Raising a lower bound with many small moment matrices: 5 electrons in 4 orbitals of the radical N=C=N[SiH2] with its C–N3–Si–H6 dihedral at 90°

The radical CH₃N₂Si (SMILES N=C=N[SiH2], with its heavy atoms numbered from the left), turned about its N3–Si bond so that the dihedral C–N3–Si–H6 is 90° (from 38°). Bond lengths in Å: C–N3 1.20; N3–Si 1.69. We keep 5 electrons in 4 localized ROHF/6-31G orbitals of the doublet, and freeze the other 32. Filled in the mean field: 1 = σ(N3–Si), 2 = π(C–N3). Half filled: 3 = sp(Si). Empty: 4 = σ*(N3–Si).

Let a_p and b_p remove an up and a down electron from orbital p, and E_pq = a_p†a_q + b_p†b_q. Then H = Σ h_pq E_pq + ½ Σ (pq|rs) (E_pq E_rs − δ_qr E_ps) is defined by these rounded integrals, with h_pq = h_qp and (pq|rs) = (qp|rs) = (rs|pq). Any others are set to zero. That can drop small repulsion integrals. With that and the rounding, this H is only a model of the active space. Energies are in millihartree.
h11 = −2804, h22 = −2334, h33 = −1386, h44 = −1519, h12 = −143, h13 = 42, h14 = −313, h23 = 77, h24 = −74, h34 = 131
(11|11) = 701, (11|22) = 520, (11|33) = 297, (11|44) = 475, (22|22) = 585, (22|33) = 247, (22|44) = 370, (33|33) = 391, (33|44) = 325, (44|44) = 411
(12|12) = 53, (13|13) = 8, (14|14) = 96, (23|23) = 14, (24|24) = 18, (34|34) = 28
(11|12) = 20, (11|13) = −22, (11|14) = 129, (11|23) = −25, (11|24) = 25, (11|34) = −41, (22|12) = 27, (22|13) = −16, (22|14) = 112, (22|23) = −51, (22|24) = 33, (22|34) = −36, (33|12) = 19, (33|13) = 11, (33|14) = −26, (33|23) = 23, (33|24) = −3, (33|34) = −12, (44|12) = 26, (44|13) = −8, (44|14) = 42, (44|23) = −2, (44|24) = 14, (44|34) = −18
(12|14) = 4, (12|23) = −2, (12|24) = 18, (12|34) = −14, (13|14) = −14, (13|23) = 5, (13|24) = −7, (13|34) = −7, (14|23) = −23, (14|24) = 17, (14|34) = −10, (23|24) = −8

E₀ is the lowest energy of this finite-basis H for 5 electrons with total spin 1/2. ⟨H⟩ is linear in the moments γ_pq = ⟨E_pq⟩ and Γ(pq|rs) = ⟨E_pq E_rs⟩ − δ_qr γ_ps, the spin-free one- and two-electron reduced density matrices (RDMs). As H is real, we can take the state to be real, with γ_pq = γ_qp and Γ(pq|rs) = Γ(rs|pq) = Γ(qp|sr). Minimizing ⟨H⟩ over all values of the moments that meet a chosen set of necessary conditions is a semidefinite program, and gives a lower bound (the variational 2-RDM method, or bootstrap).

Our operators are the excitations E_pq, the triplet excitations M_pq = √6 b_p†a_q, the singlet pairs S_pq = b_q a_p + b_p a_q, the triplet pairs T_pq = √6 a_q a_p, the hole pairs S† and T†, and c_p = √2 a_p and c†. The square roots only clear fractions. Averaging a state over all directions of its spin leaves γ and Γ unchanged, so we always do so, for trial states too. Then γ and Γ determine the averages of our operators' products. Normal ordering gives
⟨E_pq†E_rs⟩ = δ_pr γ_qs + Γ(qp|rs)
⟨M_pq†M_rs⟩ = 3δ_pr γ_qs − Γ(qp|rs) − 2Γ(qs|rp)

The N-representability conditions that we impose are:
- Sum rules, two for the number of electrons and one for the total spin: Σ γ_pp = 5, Σ_r Γ(pq|rr) = 4γ_pq and Σ Γ(pq|qp) = −4.
- Box bounds: 0 ≤ γ_pp ≤ 2, 0 ≤ Γ(pp|qq) ≤ 4, and any other γ is within ±1 and Γ within ±2.
- ⟨A†A⟩ ≥ 0 for each single operator A above.
- The square O†O has ⟨O†O⟩ ≥ 0 for every real combination O of the operators in a chosen basis, so that their moment matrix ⟨A†B⟩ is positive semidefinite. It has a block for each type of operator, and the constant 1 counts as type E. Complete blocks give the P (S, T), Q (S†, T†) and G (E, M) conditions.

This H is small enough to diagonalize, so we do that first. To make a trial state, we take the main kets of the exact lowest state, and optimize and round their amplitudes. This trial state, which we don't normalize, gives an upper bound. In its kets, pq creates the singlet pair a_p†b_q† + a_q†b_p†, pp creates a_p†b_p†, and a lone p creates a_p†.
ψ = 500|11 22 3⟩ − 27|22 44 3⟩ − 6|11 33 2⟩ − 6|11 44 3⟩ − 6|14 33 2⟩ + 5|12 44 3⟩ + 5|13 22 4⟩ − 5|22 33 4⟩ − 4|22 44 1⟩ − 3|11 24 3⟩ − 3|11 33 4⟩ + 3|12 33 4⟩
Its energy is U ≈ −7342.599, and its correlation energy, counted from its first ket, is 6.6. The orbitals hold 1.99, 2.00, 1.00 and 0.01 electrons. By the gap we mean U minus the lower bound, and by a gain or loss a rise or fall of the lower bound. We also solve with complete blocks beforehand, and use that bound and E₀ to judge our progress and decide when to stop.

We start with these operators in the basis:
Complete blocks: S, S†, T, T†
The bound is then −7345.71.

Small matrices are cheaper than large ones, so instead of enlarging that basis we now choose small sets of operators of one type, and require each set's own moment matrix to be positive semidefinite. Sets may overlap. A step can start a new set, extend one, or merge two, and its cost is the number of new entries below the diagonal. At each step we look for moves that would rule out the current minimizer, and shortlist them by cheap estimates that use ψ. We try each candidate by solving again, and keep the one that gains most for its cost. Those that we show or work through are picked afterwards: the best of each sort of move, and a random sample of the others. Choices are made before rounding, and ties or very near ties are broken arbitrarily. Gains, losses and computed bounds follow from the rounded gaps, so a very small gain or loss shows as zero. Moments, matrix entries, weights and other diagnostics are each rounded from unrounded values, so they can disagree in the last digits, or show as zero when small. Numbers are computed in floating point unless they are called proved. Proved bounds are rounded outwards, and the windows between them come from the printed numbers, as do percentages. By the minimizer we mean the optimal moments, taken near their analytic centre if they aren't unique.

Steps 1 to 4, showing only what we keep:
step | gap | choice | cost | gain
1 | 3.11 | start {E14, E32, E41} | 3 | 1.17
2 | 1.937 | start {M14, M44} | 1 | 0.135
3 | 1.802 | start {M11, M21} | 1 | 0.101
4 | 1.701 | add M12 to {M11, M21} | 2 | 0.125

The dual solution is a certificate: it writes ⟨H⟩ as the bound plus nonnegative terms, such as weighted squares. A term's slack is its value in ψ, so the slacks add up to the gap and show where the bound, or ψ, falls short. In a tight certificate, an operator's square can therefore have a large weight only if the operator nearly annihilates ψ. A certificate's split into squares isn't unique, so squares that we quote in different places can come from different splits.

Step 5. The gap is 1.576. We try 18 candidates, and show 8.
Slack in each block or other part of the certificate, leaving out any that rounds to zero: E 0.23, M 0.24, S 0.48, S† 0.45, T† 0.18.
candidate | a violated O | ⟨O†O⟩ | in ψ | cost | gain
merge {M14, M44} and {M11, M12, M21} | M11 + M21 + 0.4 M12 − 0.4 M14 | −0.0047 | 0.0040 | 6 | 0.099
add E11 to {E14, E32, E41} | E14 + 0.06 E41 − 0.05 E32 + 0.02 E11 | −0.0012 | 0.0017 | 3 | 0.154
add E13 to {E14, E32, E41} | E14 − 0.2 E13 + 0.06 E41 − 0.05 E32 | −0.00015 | 0.0010 | 3 | 0.026
add E22 to {E14, E32, E41} | E14 + 0.06 E41 − 0.05 E32 + 0.02 E22 | −0.0012 | 0.0018 | 3 | 0.153
add E43 to {E14, E32, E41} | E14 + 0.06 E41 − 0.05 E32 − 0.02 E43 | −0.00027 | 0.0010 | 3 | 0.053
add M14 to {M11, M12, M21} | M11 + M21 + 0.4 M12 − 0.4 M14 | −0.0047 | 0.0040 | 3 | 0.091
add M44 to {M11, M12, M21} | M11 + M44 + 0.8 M21 + 0.4 M12 | −0.0046 | 0.0037 | 3 | 0.088
start {E31, E34} | E34 − 0.04 E31 | −0.00034 | 0.0042 | 1 | 0.011
We add E11 to {E14, E32, E41}.

Step 6. The gap is 1.422. We try 18 candidates, and show 6.
Terms with most slack, taking at most one from each block: the square of S34 + 0.22 S44 − 0.05 S13 − 0.04 S14 + … with weight 78 has 0.37; the square of S13† − 0.5 S24† − 0.19 S33† + 0.19 S11† + … with weight 53 has 0.32; the square of E14 + 0.06 E41 − 0.05 E32 + … with weight 281 has 0.19.
candidate | a violated O | ⟨O†O⟩ | in ψ | cost | gain
merge {M14, M44} and {M11, M12, M21} | M44 + 0.9 M11 + 0.4 M21 + 0.3 M12 | −0.0041 | 0.0026 | 6 | 0.084
add M11 to {M14, M44} | M44 + 0.6 M11 | −0.0017 | 0.0022 | 2 | 0.020
add M24 to {M11, M12, M21} | M21 + 0.8 M11 − 0.5 M24 + 0.4 M12 | −0.0013 | 0.0025 | 3 | 0.024
add M44 to {M11, M12, M21} | M44 + 0.6 M11 | −0.0017 | 0.0022 | 3 | 0.063
start {M11, M12, M44} | M44 + 0.8 M11 + 0.2 M12 | −0.0028 | 0.0020 | 3 | 0.026
start {M11, M44} | M44 + 0.6 M11 | −0.0017 | 0.0022 | 1 | 0.015
We add M44 to {M11, M12, M21}.

Step 7. The gap is 1.359. We try 18 candidates, and show 6.
The minimizer has Γ(22|24) = −0.017 (−0.012 in ψ; coefficient 66 in ⟨H⟩, counting every term with this moment). For A = M21, B = M22 and C = M24,
⟨A†A⟩ = 3γ11 − 2Γ(11|22) − Γ(12|21) = 0.0023
⟨A†B⟩ = 3γ12 − 3Γ(12|22) = −0.0021, ⟨B†B⟩ = 3γ22 − 3Γ(22|22) = 0.0032
⟨A†C⟩ = 3γ14 − Γ(12|24) − 2Γ(14|22) = 0.0023, ⟨B†C⟩ = 3γ24 − 3Γ(22|24) = 0.0015, ⟨C†C⟩ = 3γ44 − 2Γ(22|44) − Γ(24|42) = 0.0030
So O = A + 0.8B − 0.8C has ⟨O†O⟩ = −0.0027, against 0.0013 in ψ.
candidate | a violated O | ⟨O†O⟩ | in ψ | cost | gain
merge {M14, M44} and {M11, M12, M21, M44} | M21 + 0.7 M11 + 0.4 M12 − 0.2 M14 | −0.00091 | 0.0022 | 3 | 0.021
add E13 to {E11, E14, E32, E41} | E14 − 0.2 E13 + 0.06 E41 − 0.04 E32 + 0.005 E11 | −0.00010 | 0.00060 | 4 | 0.015
add E43 to {E11, E14, E32, E41} | E14 + 0.06 E41 − 0.04 E32 − 0.02 E43 | −0.00033 | 0.00074 | 4 | 0.100
add M14 to {M11, M12, M21, M44} | M21 + 0.7 M11 + 0.4 M12 − 0.2 M14 | −0.00091 | 0.0022 | 4 | 0.021
add M22 to {M11, M12, M21, M44} | M44 + 0.6 M11 + 0.5 M22 | −0.00079 | 0.0024 | 4 | 0.042
start {M21, M22, M24} | M21 + 0.8 M22 − 0.8 M24 | −0.0027 | 0.0013 | 3 | 0.041
We add E43 to {E11, E14, E32, E41}.

Step 8. The gap is 1.259. We try 18 candidates, and show 5.
The minimizer has Γ(22|24) = −0.016 (−0.012 in ψ; coefficient 66 in ⟨H⟩) and Γ(14|22) = −0.0214 (−0.0184 in ψ; coefficient 224 in ⟨H⟩). For A = M21, B = M22 and C = M24,
⟨A†A⟩ = 3γ11 − 2Γ(11|22) − Γ(12|21) = 0.0023
⟨A†B⟩ = 3γ12 − 3Γ(12|22) = −0.0021, ⟨B†B⟩ = 3γ22 − 3Γ(22|22) = 0.0031
⟨A†C⟩ = 3γ14 − Γ(12|24) − 2Γ(14|22) = 0.0022, ⟨B†C⟩ = 3γ24 − 3Γ(22|24) = 0.0015, ⟨C†C⟩ = 3γ44 − 2Γ(22|44) − Γ(24|42) = 0.0031
So O = A + 0.8B − 0.8C has ⟨O†O⟩ = −0.0025, against 0.0013 in ψ.
candidate | a violated O | ⟨O†O⟩ | in ψ | cost | gain
merge {M14, M44} and {M11, M12, M21, M44} | M21 + 0.7 M11 + 0.4 M12 − 0.2 M14 | −0.00087 | 0.0022 | 3 | 0.023
add E31 to {E11, E14, E32, E41, E43} | E14 + 0.06 E41 − 0.04 E32 − 0.014 E43 − 0.01 E31 + 0.006 E11 | −0.00011 | 0.00043 | 5 | 0.029
add E42 to {E11, E14, E32, E41, E43} | E14 + 0.06 E41 − 0.04 E32 + 0.01 E42 − 0.01 E43 + 0.006 E11 | −0.00027 | 0.00029 | 5 | 0.076
add M14 to {M11, M12, M21, M44} | M21 + 0.7 M11 + 0.4 M12 − 0.2 M14 | −0.00087 | 0.0022 | 4 | 0.023
start {M21, M22, M24} | M21 + 0.8 M22 − 0.8 M24 | −0.0025 | 0.0013 | 3 | 0.038
We add E42 to {E11, E14, E32, E41, E43}.

Step 9. The gap is 1.183. We try 18 candidates, and show 7.
candidate | a violated O | ⟨O†O⟩ | in ψ | cost | gain
merge {M14, M44} and {M11, M12, M21, M44} | M21 + 0.6 M11 + 0.4 M12 − 0.2 M14 | −0.00077 | 0.0020 | 3 | 0.022
add E24 to {E11, E14, E32, E41, E42, E43} | E14 + 0.8 E24 + 0.07 E41 − 0.05 E32 + 0.02 E42 + 0.01 E11 | −0.00084 | 0.00047 | 6 | 0.030
add E34 to {E11, E14, E32, E41, E42, E43} | (no short one found with round coefficients and a sizeable violation) | – | – | 6 | 0.012
add M22 to {M11, M12, M21, M44} | M44 + 0.9 M11 + 0.7 M22 | −0.0013 | 0.0028 | 4 | 0.041
add M24 to {M11, M12, M21, M44} | M21 − 0.6 M24 − 0.5 M44 + 0.3 M12 | −0.0018 | 0.0012 | 4 | 0.030
add M31 to {M11, M12, M21, M44} | M21 − 0.4 M44 + 0.3 M12 + 0.02 M31 | −0.00089 | 0.0016 | 4 | 0.020
start {M11, M22, M44} | M44 + 0.9 M11 + 0.7 M22 | −0.0013 | 0.0028 | 3 | 0.007
We add M22 to {M11, M12, M21, M44}.

Step 10. The gap is 1.142. We try 18 candidates, and show 7.
The minimizer has Γ(13|34) = 0.06 (0.02 in ψ; coefficient −14 in ⟨H⟩) and Γ(34|43) = −0.0060 (−0.0040 in ψ; coefficient 28 in ⟨H⟩). For A = E34 and B = E31,
⟨A†A⟩ = γ44 + Γ(34|43) = 0.00249
⟨A†B⟩ = γ14 + Γ(13|34) = 0.0520, ⟨B†B⟩ = γ11 + Γ(13|31) = 1.00
So O = A − 0.05B has ⟨O†O⟩ = −0.00021, against 0.0049 in ψ.
candidate | a violated O | ⟨O†O⟩ | in ψ | cost | gain
merge {M14, M44} and {M11, M12, M21, M22, M44} | M21 + 0.6 M11 + 0.4 M22 + 0.3 M12 − 0.2 M14 | −0.00044 | 0.0018 | 4 | 0.018
add E31 to {E11, E14, E32, E41, E42, E43} | E14 + 0.057 E41 − 0.04 E32 − 0.015 E31 + 0.01 E42 − 0.01 E43 | −0.000060 | 0.00026 | 6 | 0.055
add E34 to {E11, E14, E32, E41, E42, E43} | E14 − 0.3 E34 + 0.06 E41 − 0.04 E32 − 0.013 E43 + 0.008 E11 | −0.000030 | 0.00076 | 6 | 0.012
add M34 to {M11, M12, M21, M22, M44} | M11 + M21 + 0.7 M44 + 0.5 M22 + 0.4 M12 − 0.3 M34 | −0.00084 | 0.0028 | 5 | 0.017
add M43 to {M11, M12, M21, M22, M44} | M11 + 0.8 M44 + 0.4 M21 + 0.3 M22 + 0.25 M12 − 0.01 M43 | −0.00018 | 0.0026 | 5 | 0.007
start {E31, E34} | E34 − 0.05 E31 | −0.00021 | 0.0049 | 1 | 0.005
start {M14, M33, M41} | M14 − 0.06 M41 + 0.04 M33 | −0.0016 | 0.0041 | 3 | 0.049
We start {M14, M33, M41}.

Step 11. The gap is 1.093. We try 20 candidates, and show 7.
candidate | a violated O | ⟨O†O⟩ | in ψ | cost | gain
merge {M14, M44} and {M11, M12, M21, M22, M44} | M21 + 0.7 M11 + 0.4 M12 + 0.3 M22 − 0.2 M14 | −0.00076 | 0.0022 | 4 | 0.026
add E31 to {E11, E14, E32, E41, E42, E43} | E14 + 0.055 E41 − 0.04 E32 − 0.02 E31 − 0.02 E43 + 0.01 E42 | −0.00017 | 0.00046 | 6 | 0.079
add E33 to {E11, E14, E32, E41, E42, E43} | E14 − 0.22 E33 + 0.116 E11 + 0.055 E41 − 0.04 E32 − 0.02 E43 | −0.000060 | 0.00081 | 6 | 0.038
add M24 to {M11, M12, M21, M22, M44} | M21 − 0.7 M24 + 0.5 M22 + 0.2 M12 | −0.0013 | 0.00088 | 5 | 0.062
add M31 to {M14, M33, M41} | M14 − 0.05 M41 + 0.04 M33 + 0.018 M31 | −0.00079 | 0.0039 | 3 | 0.056
add M43 to {M14, M33, M41} | M14 − 0.05 M41 + 0.035 M33 + 0.02 M43 | −0.00066 | 0.0034 | 3 | 0.042
start {E21, E31, E34} | E34 − 0.6 E21 − 0.06 E31 | −0.0010 | 0.0039 | 3 | 0.008
We add M31 to {M14, M33, M41}.

Step 12. The gap is 1.037. We try 19 candidates, and show 6.
Terms with most slack: the square of M14 − 0.05 M41 + 0.03 M33 + … with weight 78 has 0.22; the square of S34 + 0.28 S44 + 0.15 S33 − 0.06 S14 + … with weight 28 has 0.14.
The minimizer has Γ(22|24) = −0.0143 (−0.0118 in ψ; coefficient 66 in ⟨H⟩) and Γ(14|22) = −0.0200 (−0.0184 in ψ; coefficient 224 in ⟨H⟩). For A = M21, B = M24 and C = M22,
⟨A†A⟩ = 3γ11 − 2Γ(11|22) − Γ(12|21) = 0.0031
⟨A†B⟩ = 3γ14 − Γ(12|24) − 2Γ(14|22) = 0.00255, ⟨B†B⟩ = 3γ44 − 2Γ(22|44) − Γ(24|42) = 0.0034
⟨A†C⟩ = 3γ12 − 3Γ(12|22) = −0.00186, ⟨B†C⟩ = 3γ24 − 3Γ(22|24) = 0.0013, ⟨C†C⟩ = 3γ22 − 3Γ(22|22) = 0.0041
So O = A − 0.9B + 0.7C has ⟨O†O⟩ = −0.0010, against 0.0013 in ψ.
candidate | a violated O | ⟨O†O⟩ | in ψ | cost | gain
merge {M14, M44} and {M11, M12, M21, M22, M44} | M21 + 0.7 M11 + 0.4 M12 + 0.4 M22 − 0.2 M14 | −0.00082 | 0.0023 | 4 | 0.025
add E23 to {E11, E14, E32, E41, E42, E43} | E14 − E23 + 0.07 E41 − 0.04 E32 + 0.02 E11 | −0.00062 | 0.0012 | 6 | 0.010
add E31 to {E11, E14, E32, E41, E42, E43} | E14 + 0.054 E41 − 0.04 E32 − 0.02 E43 − 0.015 E31 + 0.01 E42 | −0.000086 | 0.00038 | 6 | 0.052
add M24 to {M11, M12, M21, M22, M44} | M21 − 0.8 M24 − 0.8 M44 + 0.3 M12 | −0.0024 | 0.0021 | 5 | 0.085
add M34 to {M11, M12, M21, M22, M44} | M21 + 0.5 M11 + 0.4 M22 + 0.3 M12 − 0.2 M34 | −0.00047 | 0.0019 | 5 | 0.023
start {M21, M22, M24} | M21 − 0.9 M24 + 0.7 M22 | −0.0010 | 0.0013 | 3 | 0.010
We add M24 to {M11, M12, M21, M22, M44}.

Step 13. The gap is 0.952. We try 19 candidates, and show 6.
The minimizer has Γ(13|34) = 0.06 (0.02 in ψ; coefficient −14 in ⟨H⟩) and Γ(24|43) = 0.0012 (−0.0002 in ψ; coefficient 0 in ⟨H⟩). For A = E34, B = E24 and C = E31,
⟨A†A⟩ = γ44 + Γ(34|43) = 0.0024
⟨A†B⟩ = Γ(24|43) = 0.0012, ⟨B†B⟩ = γ44 + Γ(24|42) = 0.0010
⟨A†C⟩ = γ14 + Γ(13|34) = 0.047, ⟨B†C⟩ = Γ(13|24) = −0.015, ⟨C†C⟩ = γ11 + Γ(13|31) = 1.00
So O = A − 0.8B − 0.06C has ⟨O†O⟩ = −0.0024, against 0.0059 in ψ.
candidate | a violated O | ⟨O†O⟩ | in ψ | cost | gain
merge {M14, M31, M33, M41} and {M11, M12, M21, M22, M24, M44} | (no short one found with round coefficients and a sizeable violation) | – | – | 24 | 0.037
add E33 to {E11, E14, E32, E41, E42, E43} | E14 − 0.26 E33 + 0.136 E11 + 0.05 E41 − 0.038 E32 − 0.02 E43 | −0.00014 | 0.00088 | 6 | 0.058
add M43 to {M14, M31, M33, M41} | M14 − 0.05 M41 + 0.03 M33 + 0.02 M31 + 0.02 M43 | −0.00074 | 0.0028 | 4 | 0.056
add M14 to {M11, M12, M21, M22, M24, M44} | M44 + 0.9 M11 + 0.3 M24 + 0.2 M12 − 0.1 M14 | −0.00018 | 0.0021 | 6 | 0.004
add M34 to {M11, M12, M21, M22, M24, M44} | M44 + 0.7 M11 + 0.4 M21 + 0.25 M12 − 0.1 M34 | −0.00012 | 0.0019 | 6 | 0.005
start {E24, E31, E34} | E34 − 0.8 E24 − 0.06 E31 | −0.0024 | 0.0059 | 3 | 0.006
We add M43 to {M14, M31, M33, M41}.

Steps 14 to 17, showing only what we keep:
step | gap | choice | cost | gain
14 | 0.896 | add M42 to {M14, M31, M33, M41, M43} | 5 | 0.063
15 | 0.833 | add E33 to {E11, E14, E32, E41, E42, E43} | 6 | 0.070
16 | 0.763 | add E31 to {E11, E14, E32, E33, E41, E42, E43} | 7 | 0.076
17 | 0.687 | add M23 to {M11, M12, M21, M22, M24, M44} | 6 | 0.034

We stop here, because the gap meets our target of 0.656. We did try 18 more candidates, which would have gained up to 0.058, but we leave them out. We end with 4 sets and 65 entries, for which the bound is −7343.252 and the gap is 0.653:
set | loss if removed
E11, E14, E31, E32, E33, E41, E42, E43 | 1.840
M14, M44 | 0.000
M14, M31, M33, M41, M42, M43 | 0.326
M11, M12, M21, M22, M23, M24, M44 | 0.409
Merging all the sets of each type would take 106 entries and leave a gap of 0.594.

Completing every block, which gives all of P, Q and G, would leave a gap of 0.360. Adding the T1 and T2 conditions as well, ⟨O†O + OO†⟩ ≥ 0 for every cubic O, would leave 0.050.

The sum-of-squares certificate for the conditions that we chose, rounded to rational numbers and verified in exact arithmetic, proves E₀ ≥ −7343.253. These are some of its main squares:
weight | operator | slack
366 | E14 − 0.13 E33 + 0.07 E11 + 0.05 E41 + … | 0.06
248 | S12† + 0.2 S22† + 0.17 S11† + 0.04 S23† + … | 0.002
110 | M14 − 0.05 M41 + 0.03 M33 + … | 0.11
109 | S22† + 0.29 S11† − 0.16 S23† − 0.07 S24† + … | 0.01
65 | M21 − 0.62 M24 + 0.44 M22 + 0.4 M11 + … | 0.09
51 | S11† + 0.71 S14† − 0.2 S13† + 0.05 S44† + … | 0.02
To see why E14 and E41 go together, note that E14|22 44 3⟩ = E41|11 22 3⟩. These kets have amplitudes −27 and 500 in ψ, so they cancel in E14 + 0.054 E41. Its square averages to 0.0014 in ψ, against 0.0072 for E14 alone.
Since S12† puts an electron into the nearly full π(C–N3), it nearly annihilates ψ, and its square averages to only 0.0010 there.
Note that M14|22 44 3⟩ = −M41|11 22 3⟩. These kets have amplitudes −27 and 500 in ψ, so they cancel in M14 − 0.054 M41. Its square averages to 0.0015 in ψ, against 0.019 for M14 alone.

With the trial state, we have proved −7343.253 ≤ E₀ ≤ −7342.599, a window of 0.654, or 10% of ψ's correlation energy. Our earlier diagonalization gave E₀ ≈ −7342.648, so the lower bound is off by 0.605 and the upper by 0.049.